A local average in the hard-core lattice gas on the triangular lattice

The infinite triangular lattice has a site at each integer (x,y). Bonds join sites that differ by (1,0), (0,1) or (1,−1). Each site holds n = 0 or 1 particles. The Boltzmann weight has a factor (1 − nᵢnⱼ) for each bond and (2/3)^nᵢ for each site. Bound ⟨nᵢ⟩ on site (0,0), averaged over the lattice's symmetries, in any periodic Gibbs state.

Bounds are rounded outwards (lower ones down, upper ones up), and the gaps between them come from the printed numbers.

Averaging over lattice symmetries keeps a state Gibbs. In a Gibbs state any finite set of free sites has Boltzmann probabilities given its boundary (the Dobrushin–Lanford–Ruelle equations), but the boundary's distribution is unknown. So any quantity's average lies between its least and greatest conditional mean, and terms that average to zero by symmetry may be added to it first. The tables give these conditional means, with one boundary state for each distinct row of means, and in each ⟨X⟩ is the wanted average. Boundary states that break an exclusion, or leave the free sites no allowed state, cannot occur and are left out.

Let site 0 = (0,0) be free, with the boundary 1 = (1,0), 2 = (−1,0), 3 = (0,1), 4 = (0,−1), 5 = (1,−1), 6 = (−1,1). Take X = n₀ and Y = (n₁ + n₂ + n₃ + n₄ + n₅ + n₆)/6. By symmetry ⟨X⟩ = ⟨Y⟩.
boundary | odds 0:1 | X | Y | X − (7/10)(X − Y) | X − (4/9)(X − Y)
000000 | 3:2 | 2/5 | 0 | 0.120 | 2/9
000001 | 1:0 | 0 | 1/6 | 7/60 | 0.074
000011 | 1:0 | 0 | 1/3 | 0.233 | 0.148
011010 | 1:0 | 0 | 1/2 | 0.350 | 2/9
X − (7/10)(X − Y) is least at 000001, so ⟨X⟩ ≥ 7/60. X − (4/9)(X − Y) is greatest at 000000 and 011010, so ⟨X⟩ ≤ 2/9.

Let sites 0 = (0,0) and 1 = (0,1) be free, with the boundary 2 = (1,0), 3 = (−1,0), 4 = (0,−1), 5 = (1,−1), 6 = (−1,1), 7 = (1,1), 8 = (0,2), 9 = (−1,2). Take X = (n₀ + n₁)/2, Y = (n₂ + n₃ + n₄ + n₅ + n₆ + n₇ + n₈ + n₉)/8 and V = (n₂ + n₆)/2. By symmetry ⟨X⟩ = ⟨Y⟩ and ⟨X⟩ = ⟨V⟩.
boundary | odds 00:01:10 | X | Y | V | X − (8/17)(X − Y) − (2/17)(X − V) | X − (4/17)(X − Y) − (1/13)(X − V)
00000000 | 3:2:2 | 2/7 | 0 | 0 | 2/17 | 304/1547
00000001 | 3:0:2 | 1/5 | 1/8 | 0 | 0.141 | 0.167
00000101 | 3:0:2 | 1/5 | 1/4 | 0 | 0.200 | 0.196
00001000 | 1:0:0 | 0 | 1/8 | 1/2 | 2/17 | 0.068
00001010 | 1:0:0 | 0 | 1/4 | 1/2 | 0.176 | 0.097
00010001 | 1:0:0 | 0 | 1/4 | 0 | 2/17 | 0.059
00010101 | 1:0:0 | 0 | 3/8 | 0 | 0.176 | 0.088
00011010 | 1:0:0 | 0 | 3/8 | 1/2 | 0.235 | 0.127
01010101 | 1:0:0 | 0 | 1/2 | 0 | 0.235 | 0.118
10001000 | 1:0:0 | 0 | 1/4 | 1 | 0.235 | 0.136
10001010 | 1:0:0 | 0 | 3/8 | 1 | 0.294 | 0.165
10101010 | 1:0:0 | 0 | 1/2 | 1 | 0.353 | 0.195
X − (8/17)(X − Y) − (2/17)(X − V) is least at 00000000, 00001000 and 00010001, so ⟨X⟩ ≥ 2/17. X − (4/17)(X − Y) − (1/13)(X − V) is greatest at 00000000, so ⟨X⟩ ≤ 304/1547.

Using every such identity gives a linear program for the boundary states' probabilities. Each row below adds one set of free sites, which replaces any that it contains. Gaps are relative to |⟨nᵢ⟩|, which is 0.145 at the last row's midpoint.
region added | unknowns | ⟨nᵢ⟩ ≥ | ⟨nᵢ⟩ ≤ | gap | time
each single site | 5 | 0.117 | 0.223 | 73% | 0.01 s
(0,0), (0,1) | 20 | 0.117 | 0.161 | 30% | 0.02 s
(0,0), (1,0), (0,1) | 18 | 0.117 | 0.156 | 27% | 0.02 s
(0,0), (0,1), (0,2) | 58 | 0.138 | 0.155 | 12% | 0.07 s
(1,−1), (0,0), (1,0), (0,1) | 80 | 0.140 | 0.155 | 10% | 0.1 s
(0,0), (1,0), (0,1), (1,1), (0,2) | 106 | 0.142 | 0.155 | 9.0% | 0.1 s
(0,0), (1,0), (2,0), (0,1), (1,1), (0,2) | 60 | 0.142 | 0.155 | 9.0% | 0.07 s
(1,−1), (2,−1), (0,0), (1,0), (2,0), (0,1), (1,1) | 107 | 0.142 | 0.155 | 9.0% | 0.2 s
(1,−1), (2,−1), (0,0), (1,0), (2,0), (0,1), (1,1), (0,2) | 271 | 0.1425 | 0.1462 | 2.6% | 0.9 s
(2,−2), (1,−1), (2,−1), (0,0), (1,0), (2,0), (0,1), (1,1), (0,2) | 235 | 0.1433 | 0.1461 | 1.9% | 0.7 s

In row 9, the range is [0.0649, 0.4001] from one region and its own symmetries alone, [0.1388, 0.1552] with identities between single sites and [0.1421, 0.1471] with some of those between pairs. Using translations as the only lattice symmetry gives [0.1425, 0.1489]. With the weight (2/3)^(nᵢ) changed to w^(nᵢ), row 9 gives [0.1130, 0.1140] at w = 1/3, [0.1307, 0.1329] at w = 1/2, [0.1495, 0.1546] at w = 4/5 and [0.1528, 0.1587] at w = 7/8.